Testing six moments of two boson modes

The a are boson annihilation operators. Does any state have these means?
  (a) ⟨a₂†a₂⟩ = 0.6, ⟨a₂†a₂²⟩ = 0.3, ⟨a₂†a₁a₂⟩ = 0, ⟨a₂†²a₂²⟩ = 0.36, ⟨a₂†²a₁a₂⟩ = 0.42, ⟨a₁†a₂†a₁a₂⟩ = 0.64
  (b) ⟨a₂†a₂⟩ = 0.8, ⟨a₂†a₂²⟩ = 0.1, ⟨a₂†a₁a₂⟩ = 0.4, ⟨a₂†²a₂²⟩ = 0.1, ⟨a₂†²a₁a₂⟩ = −0.2, ⟨a₁†a₂†a₁a₂⟩ = 0.7
  (c) ⟨a₂†a₂⟩ = 0.8, ⟨a₂†a₂²⟩ = −0.1, ⟨a₂†a₁a₂⟩ = 0.4, ⟨a₂†²a₂²⟩ = 0.4, ⟨a₂†²a₁a₂⟩ = 0.2, ⟨a₁†a₂†a₁a₂⟩ = 0.3
  (d) ⟨a₂†a₂⟩ = 0.75, ⟨a₂†a₂²⟩ = 0, ⟨a₂†a₁a₂⟩ = −0.2, ⟨a₂†²a₂²⟩ = 0.2, ⟨a₂†²a₁a₂⟩ = 0.3, ⟨a₁†a₂†a₁a₂⟩ = 0.45

(a) For A = x₁·a₂ + x₂·a₁a₂ + x₃·a₂² with real x, every state has ⟨A†A⟩ = xᵀMx ≥ 0. Here Mᵢⱼ is the real part of ⟨Oᵢ†Oⱼ⟩, for the operators O in A. The given means are real, so the adjoint of each operator has the same mean:
  M₁₁ = ⟨a₂†a₂⟩; M₁₂ = ⟨a₂†a₁a₂⟩; M₁₃ = ⟨a₂†a₂²⟩
  M₂₂ = ⟨a₁†a₂†a₁a₂⟩; M₂₃ = ⟨a₂†²a₁a₂⟩
  M₃₃ = ⟨a₂†²a₂²⟩
With the given numbers, M = [[0.6, 0, 0.3], [0, 0.64, 0.42], [0.3, 0.42, 0.36]]. No principal 2 × 2 minor is negative. Completing squares,
  50xᵀMx = (15/2)(2x₁ + x₃)² + (21/2)(2x₂ + x₃)² − 10x₂².

The squared forms are independent, so a negative coefficient makes xᵀMx negative for some x, and no state has these means. For example, A = a₂ + a₁a₂ − 2a₂² demands ⟨a₂†a₂⟩ + 2⟨a₂†a₁a₂⟩ − 4⟨a₂†a₂²⟩ − 4⟨a₂†²a₁a₂⟩ + ⟨a₁†a₂†a₁a₂⟩ + 4⟨a₂†²a₂²⟩ ≥ 0, but 0.6 − 4·0.3 − 4·0.42 + 0.64 + 4·0.36 = −0.2.

(b) With the given numbers, M = [[0.8, 0.4, 0.1], [0.4, 0.7, −0.2], [0.1, −0.2, 0.1]]. Completing squares,
  10xᵀMx = (x₁ − 2x₂ + x₃)² + 3(2x₁ + x₂)² − 5x₁².

No state has these means: A = a₂ − a₁a₂ − 2a₂² demands ⟨a₂†a₂⟩ − 2⟨a₂†a₁a₂⟩ − 4⟨a₂†a₂²⟩ + 4⟨a₂†²a₁a₂⟩ + ⟨a₁†a₂†a₁a₂⟩ + 4⟨a₂†²a₂²⟩ ≥ 0, but 0.8 − 2·0.4 − 4·0.1 + 4·(−0.2) + 0.7 + 4·0.1 = −0.1.

(c) With the given numbers, M = [[0.8, 0.4, −0.1], [0.4, 0.3, 0.2], [−0.1, 0.2, 0.4]]. Completing squares,
  10xᵀMx = (1/3)(4x₁ + 3x₂ + 2x₃)² + (1/24)(8x₁ − 11x₃)² − (19/8)x₃².

No state has these means: A = a₂ − 2a₁a₂ + a₂² demands ⟨a₂†a₂⟩ − 4⟨a₂†a₁a₂⟩ + 2⟨a₂†a₂²⟩ − 4⟨a₂†²a₁a₂⟩ + 4⟨a₁†a₂†a₁a₂⟩ + ⟨a₂†²a₂²⟩ ≥ 0, but 0.8 − 4·0.4 + 2·(−0.1) − 4·0.2 + 4·0.3 + 0.4 = −0.2.

(d) With the given numbers, M = [[0.75, −0.2, 0], [−0.2, 0.45, 0.3], [0, 0.3, 0.2]]. Completing squares,
  20xᵀMx = (3x₂ + 2x₃)² + (1/15)(15x₁ − 4x₂)² − (16/15)x₂².

No state has these means: A = a₂ + 2a₁a₂ − 3a₂² demands ⟨a₂†a₂⟩ + 4⟨a₂†a₁a₂⟩ − 6⟨a₂†a₂²⟩ − 12⟨a₂†²a₁a₂⟩ + 4⟨a₁†a₂†a₁a₂⟩ + 9⟨a₂†²a₂²⟩ ≥ 0, but 0.75 + 4·(−0.2) − 12·0.3 + 4·0.45 + 9·0.2 = −0.05.